Bounds from concavity in the attractive Hubbard model on a chain with four-rings and four sites per cell at n = 1/2

Spin-½ electrons move on an infinite one-dimensional lattice with sites A, B, C and D in each cell. Each cell's bonds, with the far end's cell offset in brackets, are of five types:
  α: A–C
  β: B–D
  γ: C–D
  δ: A–D(1), D–A(1)
  ζ: C–C(1)
Coordination numbers are 3 for A, 1 for B, and 4 for C and D.

  H = −Σ_bonds t T_ij + Σ_sites U d_i,

with T_ij = Σ_σ (c†_iσ c_jσ + h.c.), n_i = n_i↑ + n_i↓ and d_i = n_i↑ n_i↓. Here t = 1 and U = −6. There are n = 1/2 electrons per site, or 2 per cell, and e is the ground-state energy per site. What do energy bounds at other values of U prove about w = ⟨∂H/∂U⟩ per site, in any ground state at U = −6?

Bounds on e and w are rounded outwards (lower ones down, upper ones up). Gaps come from the printed numbers.

Here w = 0.25⟨d_i on A⟩ + 0.25⟨d_i on B⟩ + 0.25⟨d_i on C⟩ + 0.25⟨d_i on D⟩, averaged over equivalent terms. The ground state at U = −6 is a trial state at any other U, so e(U) ≤ e(−6) + (U + 6)w. A lower bound at a larger U therefore limits w from below, and one at a smaller U from above.

Lower bounds come from Anderson's argument. In a symmetry-averaged state equivalent terms have equal means, so one cell of H − μ Σ n_i has the same mean as any cluster operator h with the same total coefficient for each type of term. That mean is at least the lowest level of h over all particle numbers, or the sum of these if several clusters share h. The coefficients are optimized on the sites A0 C0 C1 D1 (I) and A0 B1 D1 A2 (II), and then on A0 C0 A1 B1 C1 D1 A2 C2, there with T_ij and S_i·S_j allowed on further pairs (S_i the spin at i), in 6 s a point. Sites are named by position, so B1 is site B of cell 1. Upper bounds are from matrix-product states of bond dimension up to 56. The gap between the two is given relative to the energy that the upper bound gains over uncorrelated sites, filled at random so as to minimize just the on-site terms.

At U = −6, with sites numbered from 1 as listed, the coefficients on four sites, at μ = −3.4, round to
  h on I = −T_12 − T_34 − 1.28 T_14 − T_23 − 5.29 d_1 − 1.91 d_2 − 4.09 d_3 − 3.39 d_4 + 2.95 n_1 + 1.19 n_2 + 2.21 n_3 + 1.68 n_4.
  h on II = −T_23 − 0.72(T_13 + T_34)/2 − 0.71(d_1 + d_4)/2 − 6 d_2 − 2.61 d_3 + 0.45(n_1 + n_4)/2 + 3.4 n_2 + 1.72 n_3.
With 0, 1, 2, … electrons the lowest levels are about 0.00, −0.22, −1.873, −1.17, −1.879, −0.68, −1.17, 0.81, 1.38 on I; 0.00, 0.04, −0.312, −0.16, −0.23, 0.18, 0.07, 1.60, 1.82 on II. The proved minima give e ≥ [−1.8792 − 0.3124 − 3.4 × 2]/4 ≥ −2.248. A separate certificate, not shown, has less rounded coefficients, and its own minima over all particle numbers give −2.247.

At U = −12, the coefficients on four sites, at μ = −6.4, round to
  h on I = −T_12 − T_34 − 1.27 T_14 − T_23 − 10.92 d_1 − 3.67 d_2 − 8.33 d_3 − 6.39 d_4 + 5.69 n_1 + 2.05 n_2 + 4.35 n_3 + 3.31 n_4.
  h on II = −T_23 − 0.73(T_13 + T_34)/2 − 1.08(d_1 + d_4)/2 − 12 d_2 − 5.61 d_3 + 0.71(n_1 + n_4)/2 + 6.4 n_2 + 3.09 n_3.
The levels are about 0.00, 1.24, −0.878, 0.76, −0.877, 1.21, −0.13, 2.33, 1.49 on I; 0.000, 0.26, −0.038, 0.24, 0.11, 0.65, 0.51, 1.78, 1.71 on II. The proved minima give e ≥ [−0.8783 − 0.0383 − 6.4 × 2]/4 ≥ −3.430.

The table's other lower bounds, including all those on 8 sites, come from separate certificates that are not shown. Unless stated otherwise, what follows uses the better lower bound in each row.
U | lower bound, 4 sites | lower bound, 8 sites | upper bound | uncorrelated sites | gap
−24 | −6.222 | −6.147 | – | – | –
−18 | −4.794 | −4.695 | – | – | –
−12 | −3.430 | −3.290 | −3.229 | −3.000 | 27%
−9 | −2.801 | −2.628 | – | – | –
−6 | −2.247 | −2.026 | −1.927 | −1.500 | 23%
−4.5 | −2.012 | −1.767 | – | – | –
−3 | −1.813 | −1.544 | −1.433 | −0.750 | 16%
−1.5 | −1.654 | −1.363 | – | – | –
0 | −1.536 | −1.227 | – | – | –

The chords from U = −6 are:
  to −24: w ≤ (−1.927 + 6.147)/18 ≤ 0.235
  to −18: w ≤ (−1.927 + 4.695)/12 ≤ 0.231
  to −12: w ≤ (−1.927 + 3.290)/6 ≤ 0.228
  to −9: w ≤ (−1.927 + 2.628)/3 ≤ 0.234
  to −4.5: w ≥ (−1.767 + 1.927)/1.5 ≥ 0.106
  to −3: w ≥ (−1.544 + 1.927)/3 ≥ 0.127
  to −1.5: w ≥ (−1.363 + 1.927)/4.5 ≥ 0.125
  to 0: w ≥ (−1.227 + 1.927)/6 ≥ 0.116
So 0.127 ≤ w ≤ 0.228, from U = −3 and −12. The trial state has 0.192 (uncertified). With four sites the range is 0.065 to 0.239. The short chord to −4.5 is not the best, and over so small a step the gap 0.099 amounts to 0.066 in w.

At U = −12 the best chords go to −6 and −24: w ≥ (−2.026 + 3.229)/6 ≥ 0.200 and w ≤ (−3.229 + 6.147)/12 ≤ 0.244, against 0.232 in the trial state.
At U = −3 the best chords go to 0 and −6: w ≥ (−1.227 + 1.433)/3 ≥ 0.068 and w ≤ (−1.433 + 2.026)/3 ≤ 0.198, against 0.133 in the trial state.
Thus w falls by at least 0.002 from U = −12 to −3. Concavity also fills in the table: e(−5.25) is at least the average of −2.026 and −1.767, so at least −1.897, and at most −1.927 + 0.75 × (0.228) ≤ −1.756.